Sharing the kinetic energy among the terms of the potential −10/r + r in two dimensions

In the continuum in two dimensions, H = −∇² + V(r) (ħ = 1, mass ½), with V(r) = −10/r + r. Bound the lowest level E for |m| = 1, |m| = 2 and |m| = 4 by splitting H into two one-term problems. Errors, in brackets, are relative to the kinetic energy.

Bounds are rounded outwards (lower ones down, upper ones up), and the scaled levels ε are rounded down. Errors come from the printed numbers.

Give each term a share x of T = −∇². The lowest level of a sum is at least the sum of the lowest levels, which by scaling are 100ε/x for −10/r and x^(1/3) ε for r. Each ε is the level for coefficients of unit size. It depends on λ, where the centrifugal term is (λ² − ¼)/r². For −1/r, ε = −1/(1 + 2λ)². Validated node counts bound ε from below in the other cases. The best shares make ⟨T⟩ equal in the pieces' own ground states. Next, λ²/r² can have its own shares y, so that a piece's kinetic part is proportional to x(−d²/dr² − 1/(4r²)) + yλ²/r², and its own λ is λ√(y/x). The best y make the pieces agree on ⟨1/r²⟩ too. Moments are uncertified, as is a piece's slack, which is its energy in the true state minus its lowest level. Errors are measured from the middle of the true level's interval.

For |m| = 1, λ = 1, and the true level has −10.52057 < E < −10.52056, ⟨T⟩ ≈ 11.7 and ⟨1/r²⟩ ≈ 7.74. With ε = −1/9 and 2.87209, equal shares give −22.22 + 2.28, or E ≥ −20.0 (81%), and ⟨T⟩ ≈ 44.4 and 1.52. Shares 0.9765 and 0.0235 give −11.3785 + 0.8227, or E ≥ −10.556 (0.30%), with ⟨T⟩ ≈ 11.7 and 11.7, and ⟨1/r²⟩ ≈ 7.77 and 6.20. With both kinds of share:
term | x | y | own λ | ε | level | ⟨1/r²⟩ | share of slack
−10/r | 0.956 | 0.9855 | 1.0153 | −0.108877 | −11.3888 | 7.74 | 6%
r | 0.044 | 0.0145 | 0.57406 | 2.42071 | 0.8546 | 7.73 | 94%
This sums to E ≥ −10.535 (0.12%), so y removes 59% of the error. The radial function r exp(−½r/b) has ⟨H⟩ ≈ 0.25/b² − 3.333333/b + 4b. At b = 0.146 that is 11.72828 − 22.83105 + 0.58400, so E ≤ −10.5187 (0.016%).

For |m| = 2, λ = 2, and the true level has −2.617664 < E < −2.617663, ⟨T⟩ ≈ 5.21 and ⟨1/r²⟩ ≈ 1.02. With ε = −0.04 and 3.8175, equal shares give −8.00000 + 3.02995, or E ≥ −4.98 (45%), and ⟨T⟩ ≈ 16.0 and 2.02. Shares 0.878 and 0.122 give −4.5558 + 1.8934, or E ≥ −2.663 (0.87%), with ⟨T⟩ ≈ 5.19 and 5.17, and ⟨1/r²⟩ ≈ 1.04 and 0.899. With both kinds of share:
term | x | y | own λ | ε | level | ⟨1/r²⟩
−10/r | 0.76 | 0.9078 | 2.1858 | −0.0346562 | −4.56003 | 1.02
r | 0.24 | 0.0922 | 1.2396 | 3.11123 | 1.93346 | 1.02
This sums to E ≥ −2.6266 (0.17%), so y removes 80% of the error. The radial function r² exp(−½(r/b)^1.1) has ⟨H⟩ ≈ 0.4061155/b² − 2.5470075/b + 4.6405967b. At b = 0.279 that is 5.217244 − 9.129059 + 1.294726, so E ≤ −2.61708 (0.011%).

For |m| = 4, λ = 4, and the true level has 1.975780 < E < 1.975781, ⟨T⟩ ≈ 3.36 and ⟨1/r²⟩ ≈ 0.180. With ε = −1/81 and 5.42902, equal shares give −2.4691 + 4.3090, or E ≥ 1.83 (4.3%), and ⟨T⟩ ≈ 4.94 and 2.87. Shares 0.606 and 0.394 give −2.0372 + 3.9800, or E ≥ 1.942 (1.0%), with ⟨T⟩ ≈ 3.36 and 3.37, and ⟨1/r²⟩ ≈ 0.187 and 0.173. With both kinds of share:
term | x | y | own λ | ε | level | ⟨1/r²⟩
−10/r | 0.37 | 0.642 | 5.2690 | −0.00751177 | −2.03021 | 0.181
r | 0.63 | 0.358 | 3.0153 | 4.67042 | 4.00377 | 0.181
This sums to E ≥ 1.9735 (0.068%), so y removes 93% of the error. The radial function r⁴ exp(−½(r/b)^1.3) has ⟨H⟩ ≈ 1.065991/b² − 2.28617/b + 4.749324b. At b = 0.563 that is 3.363077 − 4.060693 + 2.673869, so E ≤ 1.97626 (0.014%).